Certified bond orders and spin correlations of a C₁₂H₁₂ hydrocarbon with one hexagon in the Hubbard model

The molecule is C₁₂H₁₂, with the SMILES C=CC1=C(C=C)C(=C)C=CC1=C. Its 12 carbons, numbered in that order, have one π orbital each, and the 12 bonds are 1–2–3–4–5–6, 7–8, 9–10–11–12, 3–11, 4–7 and 7–9. The Hamiltonian is H = −t Σ hᵢⱼ + U Σ nᵢ↑nᵢ↓, where hᵢⱼ = Σσ (c†ᵢσ cⱼσ + h.c.) hops along a bond. Here t = 1 and U = 2, so energies are in units of t.

Consider the lowest state of this finite lattice model with 12 π electrons and total spin S = Sᶻ = 0, or the equal mixture if there are several. We bound its expectation values of 11 local operators X, such as h₁₂, n₈↑n₈↓ and S₁·S₂. A bond's order is ⟨hᵢⱼ⟩/2.

Bounds are rounded outwards (lower ones down, upper ones up). Ratios and percentages come from the printed numbers.

The Hückel levels are ±2.356, ±1.618, ±1.477, ±1.095, ±0.618 and ±0.262, so 12 free electrons close a shell below a gap of 0.524. Atom by atom, the frontier orbitals are (0.31, 0.08, −0.29, −0.29, 0.08, 0.31, 0.13, 0.51, −0.18, −0.18, 0.13, 0.51) at −0.262 and (0.31, −0.08, −0.29, 0.29, 0.08, −0.31, 0.13, −0.51, 0.18, −0.18, −0.13, 0.51) at 0.262. A Lanczos vector of spin 0 over 853,776 determinants shows that the lowest singlet has ⟨H⟩ ≤ −9.9085, against −9.0660 for the best determinant found, a correlation energy of 0.8425. So that singlet's ⟨X⟩ lies between the least and greatest values over all moments that obey its ceiling on ⟨H⟩, make ⟨A†B⟩ a positive semidefinite matrix, and have ⟨A†Z⟩ = 0 for Z = Σnᵢ − 12 and the total Sᶻ and S⁺. They are also invariant under spin rotations, particle–hole conjugation and the symmetry (1↔6, 2↔5, 3↔4, 7↔11, 8↔12, 9↔10). A and B run over 1, cᵢσ, nᵢ, nᵢ↑nᵢ↓, cᵢ↑cᵢ↓ and the spins Sᵢ and the families below, together with adjoints, spin-rotated images and i ↔ j.

level | added | moments | ⟨H⟩ ≥ | room under the ceiling | room/correlation energy | seconds for all X
1 | nᵢ↓cᵢ↑ on the 12 atoms | 222 | −10.4499 | 0.5414 | 64% | 2.7
2 | Sᶻᵢcⱼ↑ + S⁻ᵢcⱼ↓ on the 12 bonds; Sᶻᵢcₖ↑ + S⁻ᵢcₖ↓ on the 16 pairs i, k two bonds apart | 843 | −10.0318 | 0.1233 | 15% | 25
3 | c†ᵢσ cⱼσ′ and cᵢσ cⱼσ′ on the 12 bonds; nᵢcⱼ↑ on the 12 bonds; c†ⱼ↓cᵢ↑cᵢ↓ on the 12 bonds | 1957 | −9.9828 | 0.0743 | 8.8% | 150
4 | stationarity conditions, ⟨[H, A†B]⟩ = 0, true of any eigenstate, for A and B of the form cᵢ↑ or nᵢ↓cᵢ↑ | 1957 | −9.9755 | 0.0670 | 8.0% | 150

Each end of each interval on ⟨X⟩ has its own verified certificate.

X | free electrons | level 1 | level 2 | level 3 | level 4 | symmetry-averaged trial state
h₁₂ | 1.763 | [0.80, 1.94] | [1.25, 1.81] | [1.346, 1.775] | [1.468, 1.674] | 1.619
h₂₃ | 0.902 | [0.25, 1.55] | [0.54, 1.21] | [0.599, 1.121] | [0.728, 0.976] | 0.833
h₃₄ | 1.323 | [0.08, 1.75] | [0.78, 1.55] | [0.889, 1.483] | [1.010, 1.354] | 1.252
h₃,₁₁ | 0.844 | [0.21, 1.45] | [0.54, 1.18] | [0.613, 1.107] | [0.731, 0.981] | 0.840
h₇₈ | 1.540 | [0.55, 1.81] | [0.95, 1.63] | [1.046, 1.578] | [1.168, 1.489] | 1.377
h₁₂ − h₂₃ | 0.861 | [−0.62, 1.60] | [0.10, 1.22] | [0.270, 1.133] | [0.499, 0.942] | 0.786
n₇↑n₇↓ | 0.250 | [0.07, 0.32] | [0.136, 0.232] | [0.1464, 0.2227] | [0.1752, 0.2009] | 0.1879
n₈↑n₈↓ | 0.250 | [0.01, 0.27] | [0.062, 0.188] | [0.074, 0.175] | [0.098, 0.152] | 0.130
S₁·S₂ | −0.291 | [−0.68, 0.68] | [−0.54, −0.29] | [−0.513, −0.330] | [−0.462, −0.380] | −0.436
S₃·S₁₁ | −0.067 | [−0.63, 0.63] | [−0.25, 0.00] | [−0.211, −0.028] | [−0.183, −0.045] | −0.104
S₈·S₉ | 0.000 | [−0.69, 0.69] | [−0.13, 0.14] | [−0.072, 0.123] | [−0.059, 0.116] | 0.054

Level 2 proves that bond 1–2 has a higher order than 2–3, that the interaction lowers ⟨n₈↑n₈↓⟩ and that the interaction lowers ⟨n₇↑n₇↓⟩. Level 3 proves that the interaction lowers ⟨S₁·S₂⟩. No level proves that the spins on atoms 8 and 9 are ferromagnetically correlated, as in the trial state. Subtracting level 4's intervals of h₁₂ and h₂₃ would give [0.492, 0.946], 1.02 times as wide as bounding the difference itself. Stationarity narrows the intervals by 10% for S₈·S₉ up to 66% for n₇↑n₇↓.

A worse trial state raises the ceiling. At level 3 the interval for h₂₃ then grows like this:

ceiling raised by | room | interval | width/√room
0 | 0.0743 | [0.599, 1.121] | 1.9
0.07 | 0.1443 | [0.498, 1.222] | 1.9
0.2 | 0.2743 | [0.362, 1.352] | 1.9
1 | 1.0743 | [−0.111, 1.750] | 1.8

From the first row to the third, the width goes as the room to the power 0.49, near the ½ expected if the least energy at fixed ⟨X⟩ is quadratic in ⟨X⟩.